Anisotropic chiral Rabi model with a Kerr term: bounds on ⟨σz⟩

A doublet (σz = ±1, σ₊ = σ₋† = |↑⟩⟨↓|) couples to untruncated oscillators a and b. In units of a's quantum,
H = a†a + b†b + 0.02a†²a² + 0.2(aσ₊ + a†σ₋) + 0.8(b†σ₊ + bσ₋).
Enclose ⟨σz⟩ in the lowest of the states that H connects to |0,0,↓⟩ (no quanta in a, none in b).

Bounds are rounded outwards (lower ones down, upper ones up), and pivots are rounded down. Widths come from the printed numbers.

aσ₊ annihilates |0,0,↓⟩, and b†σ₊ and a†σ₋ alternately generate |0,0,↓⟩, |0,1,↑⟩, |1,1,↓⟩, |1,2,↑⟩, |2,2,↓⟩, …. In this chain d(n) = ⟨n|H|n⟩ and β(n) = ⟨n−1|H|n⟩², counting sites from 0.
|j,j,↓⟩: d(2j) = j + j + 0.02j(j−1) = 0.02j² + 1.98j, β(2j) = 0.04j.
|j,j+1,↑⟩: d(2j+1) = j + (j+1) + 0.02j(j−1) = 0.02j² + 1.98j + 1, β(2j+1) = 0.64(j+1).
Thus d = 0, 1, 2, 3, 4.04, 5.04, 6.12, 7.12, … and β = 0, 0.64, 0.04, 1.28, 0.08, 1.92, 0.12, 2.56, ….

The lowest state is a trial state for H + εσz, whose lowest level therefore obeys E(ε) ≤ E(0) + ε⟨σz⟩. So E(0) is needed from above, and E(±ε) from below. The state ψ = (50, −28, 3, −1) has Σψ² = 3294 and Σdψ² = 784 + 18 + 3 = 805, and the links subtract 2(1400√0.64 + 84√0.04 + 3√1.28) ≥ 2280.38, so ⟨H⟩ ≤ (805 − 2280.38)/3294 ≤ −0.4478. Its own value of σz, (−2500 + 784 − 9 + 1)/3294 ≈ −0.523, is no bound.

For ε = 0.05, d(2j) = 0.02j² + 1.98j − 0.05 and d(2j+1) = 0.02j² + 1.98j + 1.05. For any weight q > 0, a link can lower the energy by at most qψ(n)² + (β/q)ψ(n−1)², by a completed square. So H ≥ diag R, with R(n) = d(n) − q(n) − β(n+1)/q(n+1) and q(0) = 0. The weights q(2j) = 1.6j and q(2j+1) = 1.6(j+1) give
R(2j) = 0.02j² + 1.98j − 0.05 − 1.6j − 0.4 = 0.02j² + 0.38j − 0.45,
R(2j+1) = 0.02j² + 1.98j + 1.05 − 1.6(j+1) − 0.025 = 0.02j² + 0.38j − 0.575.
Beyond site 3, R(n) ≥ R(5) = 0.265 ≥ x = −0.4752, so there the pivots of H − x, eliminated inwards by p(n) = d(n) − x − β(n+1)/p(n+1), are at least q(n). From q(4) = 3.2, rounding down:
p(3): 3.5252 − 0.08/3.2 → 3.5002
p(2): 2.4252 − 1.28/3.5002 → 2.0595
p(1): 1.5252 − 0.04/2.0595 → 1.5057
p(0): 0.4252 − 0.64/1.5057 → 0.0001
All are positive, so E(0.05) ≥ −0.4752.

For ε = −0.05, d(2j) = 0.02j² + 1.98j + 0.05 and d(2j+1) = 0.02j² + 1.98j + 0.95. The same q gives R(2j) = 0.02j² + 0.38j − 0.35 and R(2j+1) = 0.02j² + 0.38j − 0.675. Beyond site 3, R(n) ≥ R(5) = 0.165 ≥ x = −0.4229, and from q(4) = 3.2:
p(3): 3.3729 − 0.08/3.2 → 3.3479
p(2): 2.4729 − 1.28/3.3479 → 2.0905
p(1): 1.3729 − 0.04/2.0905 → 1.3537
p(0): 0.4729 − 0.64/1.3537 → 0.0001
So E(−0.05) ≥ −0.4229.

Hence ⟨σz⟩ ≥ (−0.4752 + 0.4478)/0.05 = −0.548 and ⟨σz⟩ ≤ (−0.4478 + 0.4229)/0.05 = −0.498. With more digits in the energies:
last site kept | ε | lower | upper | width/range of σz
1 | ±0.1 | −0.62 | −0.41 | 0.11
1 | ±0.01 | −1.12 | 0.08 | 0.60
1 | ±0.001 | −6.5 | 5.5 | 6.0
3 | ±0.1 | −0.560 | −0.482 | 0.039
3 | ±0.01 | −0.5278 | −0.5188 | 0.0045
3 | ±0.001 | −0.530 | −0.516 | 0.0070
6 | ±0.1 | −0.560 | −0.482 | 0.039
6 | ±0.01 | −0.5272 | −0.5194 | 0.0039
6 | ±0.001 | −0.52367 | −0.52289 | 3.9e-4

The curvature −E″(0) ≈ 0.77 adds about 0.77|ε| to the width at small ε, while errors in the energies are divided by |ε|. From the row with last site 6 and ε = ±0.001, −0.52367 ≤ ⟨σz⟩ ≤ −0.52289.